Two-sided bounds on the ionization energies of Br₂

Br₂ has a bond of 2.32 Å along z. Ĥ is the Coulomb Hamiltonian of 12 electrons (58 more are frozen) in 9 orbitals: 7σu² 8σg² 4πu⁴ 4πg⁴ of Hartree–Fock (RHF) in cc-pVTZ, and the span of their 3 most occupied MP2 natural virtuals. Its rounded integrals define a finite-basis problem, not the continuum one. Energies are in eV, with totals counted from E(RHF) = −5144.915 Eh. The Fock levels are 7σu −25.88, 8σg −14.42, 4πu −13.67, 4πg −11.11, 8σu 1.52 and 5πu 13.11. Percentages are uncertified weights of vectors in excitations i → a of the RHF determinant (only the largest are listed).

ψ is the lowest of 362 ¹Ag states (in D₂h). Bound the vertical ionization energies I₁ ≤ I₂ ≤ …, counted within each symmetry, to ²B₃g, ²B₃u and ²Ag states of Br₂⁺ in the same orbitals, with trial spaces of up to n + 1 holes and n particles (1h, 2h1p, …) and sharp floors under higher levels. Bounds are rounded outwards. Widths are taken from the printed bounds; other table entries, intermediate steps and diagnostics use unrounded values.

As exceptions, the intervals for I + ε and comparisons between bounds come from the printed numbers. In the tables, the Ritz value θ₁ is an upper bound, and so is rounded up.

A converged Temple bound fixes ψ's energy at −1.4253. Counted from there, Ritz values θ_j are upper bounds on I_j. Let W be the Gram matrix of their residuals, with W₁₁ = σ₁². Let β_m be level m + 1, rounded down after an untimed diagonalization and proved by a Cholesky factorization, so that I_(m+1) ≥ β_m. If θ_m < β_m, the eigenvalues of the m×m matrix θ_j δ_jk − W_jk/√((β_m − θ_j)(β_m − θ_k)) are lower bounds on I₁ to I_m (Lehmann; Temple for m = 1).

²B₃g has 756 states, beginning with 92% 4πg hole, 81% 4πg³ → 8σu², 92% 8σg 4πu → 8σu and 84% 4πu² 4πg → 8σu², and β₁ = 18.37, β₂ = 20.13 and β₃ = 22.50. The bare 4πg hole has θ = 11.110 + 1.425, and 32% of its variance is from 2h1p terms; its largest part is 18% 8σg 4πu → 8σu. At 4h3p, θ₁ = 10.455, θ₂ = 18.574, W₁₁ = 1.351, W₂₂ = 8.848 and |W₁₂| = 0.3662. Temple gives I₁ ≥ 10.455 − 1.351/(18.37 − 10.455) ≈ 10.28. For m = 2 the diagonal is 10.455 − 1.351/9.675 = 10.32 and 18.574 − 8.848/1.556 = 12.89, and the coupling 0.3662/√(9.675×1.556) = 0.0944, so I₁ ≥ 10.31 and I₂ ≥ 12.89.
space | size | ms | θ₁ | σ₁ | I₁ ≥ (m = 1) | I₁ ≥ (m = 2) | I₁ ≥ (m = 3) | I₂ without β₁
1h | 1 | 1 | 12.54 | 8.06 | 1.38 | – | – | –
2h1p | 15 | 2 | 11.52 | 6.21 | 5.88 | – | – | ≤ 21.16
3h2p | 102 | 3 | 10.53 | 2.24 | 9.88 | 2.23 | 10.10 | [13.42, 18.96]
4h3p | 322 | 8 | 10.46 | 1.16 | 10.28 | 10.31 | 10.34 | [16.32, 18.58]
5h4p | 591 | 26 | 10.4362 | 0.217 | 10.4302 | 10.4312 | 10.4322 | [18.345, 18.377]
6h5p | 729 | 45 | 10.4357 | 0.0740 | 10.4349 | 10.4350 | 10.4351 | [18.3688, 18.3749]
At 3h2p, m = 3 is 1.5 times as tight as Temple. At 3h2p, m = 2 is 13 times looser than Temple.

²B₃u has 768 states, beginning with 89% 4πu hole, 94% 8σg 4πg → 8σu, 94% 4πu 4πg² → 8σu² and 98% 4πu 4πg² → 8σu², and β₁ = 17.86, β₂ = 19.76 and β₃ = 20.60. The bare 4πu hole has θ = 13.667 + 1.425, and 27% of its variance is from 2h1p terms; its largest part is 24% 8σg 4πu 4πg → 8σu 5πu. At 2h1p, Temple gives I₁ ≥ 13.759 − 5.965²/(17.86 − 13.759) ≈ 5.08.
space | size | ms | θ₁ | σ₁ | I₁ ≥ (m = 1) | I₁ ≥ (m = 2) | I₁ ≥ (m = 3)
1h | 1 | 1 | 15.10 | 7.98 | −7.92 | – | –
2h1p | 15 | 3 | 13.76 | 5.97 | 5.08 | −8.89 | –
3h2p | 102 | 3 | 12.87 | 2.31 | 11.79 | 9.16 | −45.89
4h3p | 334 | 9 | 12.78 | 1.15 | 12.51 | 12.58 | 8.10
5h4p | 603 | 30 | 12.7571 | 0.203 | 12.7489 | 12.7511 | 12.7518
6h5p | 741 | 50 | 12.7567 | 0.0713 | 12.7556 | 12.7559 | 12.7560
At 5h4p, m = 3 is 1.5 times as tight as Temple. At 3h2p, m = 3 is 54 times looser than Temple.

²Ag has 756 states, beginning with 92% 8σg hole, 97% 4πu 4πg → 8σu, 95% 4πu 4πg → 8σu and 77% 4πu 4πg → 8σu, and β₁ = 15.92, β₂ = 16.04 and β₃ = 18.57. The bare 8σg hole has θ = 14.416 + 1.425, and 31% of its variance is from 2h1p terms; its largest part is 17% 7σu 8σg → 8σu. At 3h2p, Temple gives I₁ ≥ 14.483 − 1.823²/(15.92 − 14.483) ≈ 12.17.
space | size | ms | θ₁ | σ₁ | I₁ ≥ (m = 1) | I₁ ≥ (m = 2) | I₁ ≥ (m = 3)
1h | 1 | 1 | 15.85 | 6.78 | −564 | – | –
2h1p | 15 | 2 | 15.29 | 5.74 | −36.55 | – | 4.10
3h2p | 102 | 3 | 14.49 | 1.82 | 12.17 | – | 7.30
4h3p | 322 | 8 | 14.44 | 0.981 | 13.78 | 10.07 | 14.20
5h4p | 591 | 26 | 14.4233 | 0.174 | 14.4028 | 14.4043 | 14.4158
6h5p | 729 | 47 | 14.4230 | 0.0562 | 14.4207 | 14.4209 | 14.4221
At 2h1p, m = 3 is 4.6 times as tight as Temple. At 4h3p, m = 2 is 6.6 times looser than Temple.

The best bounds, including those from β, compare with Koopmans' theorem (ε is the Fock level, as rounded) as follows, for the distinct tabulated levels enclosed to within 2 eV:
state | largest part | I | width/I | Koopmans' −ε | I + ε
1 ²B₃g | 92% 4πg hole | [10.4351, 10.4357] | 0.0057% | 11.11 | [−0.6749, −0.6743]
1 ²B₃u | 89% 4πu hole | [12.7560, 12.7567] | 0.0055% | 13.67 | [−0.9140, −0.9133]
1 ²Ag | 92% 8σg hole | [14.4221, 14.4230] | 0.0062% | 14.42 | [0.0021, 0.0030]
2 ²B₃g | 81% 4πg³ → 8σu² | [18.37, 18.3749] | 0.027% | – | –